Temple's inequality for a quartic single well

(a) A particle on the line has H = −d²/dx² + V with V = x⁴/2 + x³/20 − x/2 (ħ²/2m = 1). E₀ is its lowest energy. Enclose E₀ from the mean and variance of H in simple states, with a proved bound on the next level.
(b) As in (a), with V = x⁴/2 + x³/20 − 2x.
(c) As in (a), with V = x⁴/2 + x³/20 − 4x.

Bounds are rounded outwards (lower ones down, upper ones up), ρ is rounded down, and energy variances are rounded up. Gaps and percentages come from the rounded numbers as printed.

(a) Let E₁ be the next level. The harmonic potential V₀ = x² − 2x/5 has levels eₙ = (2n + 1) − 1/25. Since
  V − V₀ + 23/40 = x⁴/2 + x³/20 − x² − x/10 + 23/40 = (x − 1)²[(1/2)(x + 21/20)² + 19/800] + x²/40 ≥ 0
min–max gives E₁ ≥ 74/25 − 23/40 = 477/200.

If E₁ ≥ ρ, then (H − E₀)(H − ρ) ≥ 0, so a state of mean energy η < ρ and variance σ² gives Temple's bounds η − σ²/(ρ − η) ≤ E₀ ≤ η. Take ρ = 7/3.

For ψ = φ = e^(−5x²/8), (H − 1)ψ = (x⁴/2 + x³/20 − 25x²/16 − x/2 + 1/4)φ. Averaging over the normalized φ², x is Gaussian with mean 0 and variance 2/5, so ⟨x⟩ = 0, ⟨x²⟩ = 2/5, ⟨x³⟩ = 0, ⟨x⁴⟩ = 12/25, ⟨x⁵⟩ = 0, ⟨x⁶⟩ = 24/25, ⟨x⁷⟩ = 0 and ⟨x⁸⟩ = 336/125. Then
  (ψ, (H − 1)ψ) = ⟨x⁴/2 + x³/20 − 25x²/16 − x/2 + 1/4⟩ = 6/25 − 5/8 + 1/4 = −27/200
  ‖(H − 1)ψ‖² = ⟨x⁸/4 + x⁷/20 − 39x⁶/25 − 21x⁵/32 + 3381x⁴/1280 + 127x³/80 − 17x²/32 − x/4 + 1/16⟩ = 84/125 − 936/625 + 10143/8000 − 17/80 + 1/16 = 11691/40000
so η = 1 − 27/200 = 173/200 and σ² = 11691/40000 − (27/200)² < 0.275. Thus E₀ ≥ 173/200 − 0.275/(7/3 − 173/200) > 0.677.

So 0.677 ≤ E₀ ≤ 0.865, a gap of 18% of the zero-point energy (1.03). Numerically (uncertified) E₀ ≈ 0.8013. On the same scale the lower bound misses it by 12%, and the upper by 6.2%. With the numerical E₁ ≈ 3.020 for ρ, this state would give about 0.7374 (uncertified).

(b) The harmonic potential V₀ = 49x²/36 − 49x/27 has levels eₙ = (7/6)(2n + 1) − 49/81. Since
  V − V₀ + 268/225 = x⁴/2 + x³/20 − 49x²/36 − 5x/27 + 268/225 = (x − 6/5)²[(1/2)(x + 5/4)² + 119/2592] + 743x²/8100 ≥ 0
min–max gives E₁ ≥ 469/162 − 268/225 = 6901/4050.

Take ρ = 5/3.

For ψ = (1 − x/3)φ with φ = e^(−3(x − 1)²/4), Hψ = (−x⁵/6 + 29x⁴/60 + 4x³/5 − 37x²/12 + 7x/4 + 1/4)φ. Averaging over the normalized φ², x is Gaussian with mean 1 and variance 1/3, so ⟨x⟩ = 1, ⟨x²⟩ = 4/3, ⟨x³⟩ = 2, ⟨x⁴⟩ = 10/3, ⟨x⁵⟩ = 6, ⟨x⁶⟩ = 104/9, ⟨x⁷⟩ = 212/9, ⟨x⁸⟩ = 1364/27, ⟨x⁹⟩ = 340/3 and ⟨x¹⁰⟩ = 2384/9. Then
  ‖ψ‖² = ⟨x²/9 − 2x/3 + 1⟩ = 4/27 − 2/3 + 1 = 13/27
  (ψ, Hψ) = ⟨x⁶/18 − 59x⁵/180 + 13x⁴/60 + 329x³/180 − 11x²/3 + 5x/3 + 1/4⟩ = 52/81 − 59/30 + 13/18 + 329/90 − 44/9 + 5/3 + 1/4 = 131/1620
  ‖Hψ‖² = ⟨x¹⁰/36 − 29x⁹/180 − 119x⁸/3600 + 1621x⁷/900 − 5263x⁶/1800 − 133x⁵/40 + 1807x⁴/144 − 1247x³/120 + 73x²/48 + 7x/8 + 1/16⟩ = 596/81 − 493/27 − 40579/24300 + 85913/2025 − 68419/2025 − 399/20 + 9035/216 − 1247/60 + 73/36 + 7/8 + 1/16 = 12491/97200
so η = (131/1620)/(13/27) = 131/780 and σ² = (12491/97200)/(13/27) − (131/780)² < 0.239. Thus E₀ ≥ 131/780 − 0.239/(5/3 − 131/780) > 0.008.

So 0.008 ≤ E₀ ≤ 0.168, a gap of 10% of the zero-point energy (1.59). Numerically (uncertified) E₀ ≈ 0.1344. On the same scale the lower bound misses it by 7.9%, and the upper by 2.1%. With the numerical E₁ ≈ 2.889 for ρ, this state would give about 0.0801 (uncertified).

(c) The harmonic potential V₀ = 16x²/9 − 32x/9 has levels eₙ = (4/3)(2n + 1) − 16/9. Since
  V − V₀ + 31/15 = x⁴/2 + x³/20 − 16x²/9 − 4x/9 + 31/15 = (1/2)(x² + x/20 − 19/10)² + (871/7200)(x − 1258/871)² + 73/7839 ≥ 0
min–max gives E₁ ≥ 20/9 − 31/15 = 7/45.

Take ρ = 1/8.

For ψ = φ = e^(−(x − 1)²), (H + 2)ψ = (x⁴/2 + x³/20 − 4x² + 4x)φ. Averaging over the normalized φ², x is Gaussian with mean 1 and variance 1/4, so ⟨x⟩ = 1, ⟨x²⟩ = 5/4, ⟨x³⟩ = 7/4, ⟨x⁴⟩ = 43/16, ⟨x⁵⟩ = 71/16, ⟨x⁶⟩ = 499/64, ⟨x⁷⟩ = 925/64 and ⟨x⁸⟩ = 7193/256. Then
  (ψ, (H + 2)ψ) = ⟨x⁴/2 + x³/20 − 4x² + 4x⟩ = 43/32 + 7/80 − 5 + 4 = 69/160
  ‖(H + 2)ψ‖² = ⟨x⁸/4 + x⁷/20 − 1599x⁶/400 + 18x⁵/5 + 82x⁴/5 − 32x³ + 16x²⟩ = 7193/1024 + 185/256 − 797901/25600 + 639/40 + 1763/40 − 56 + 20 = 2013/3200
so η = −2 + 69/160 = −251/160 and σ² = 2013/3200 − (69/160)² < 0.444. Thus E₀ ≥ −251/160 − 0.444/(1/8 + 251/160) > −1.831.

So −1.831 ≤ E₀ ≤ −1.568, a gap of 13% of the zero-point energy (2.07). Numerically (uncertified) E₀ ≈ −1.6085. On the same scale the lower bound misses it by 11%, and the upper by 2.0%. With the numerical E₁ ≈ 2.074 for ρ, this state would give about −1.6906 (uncertified).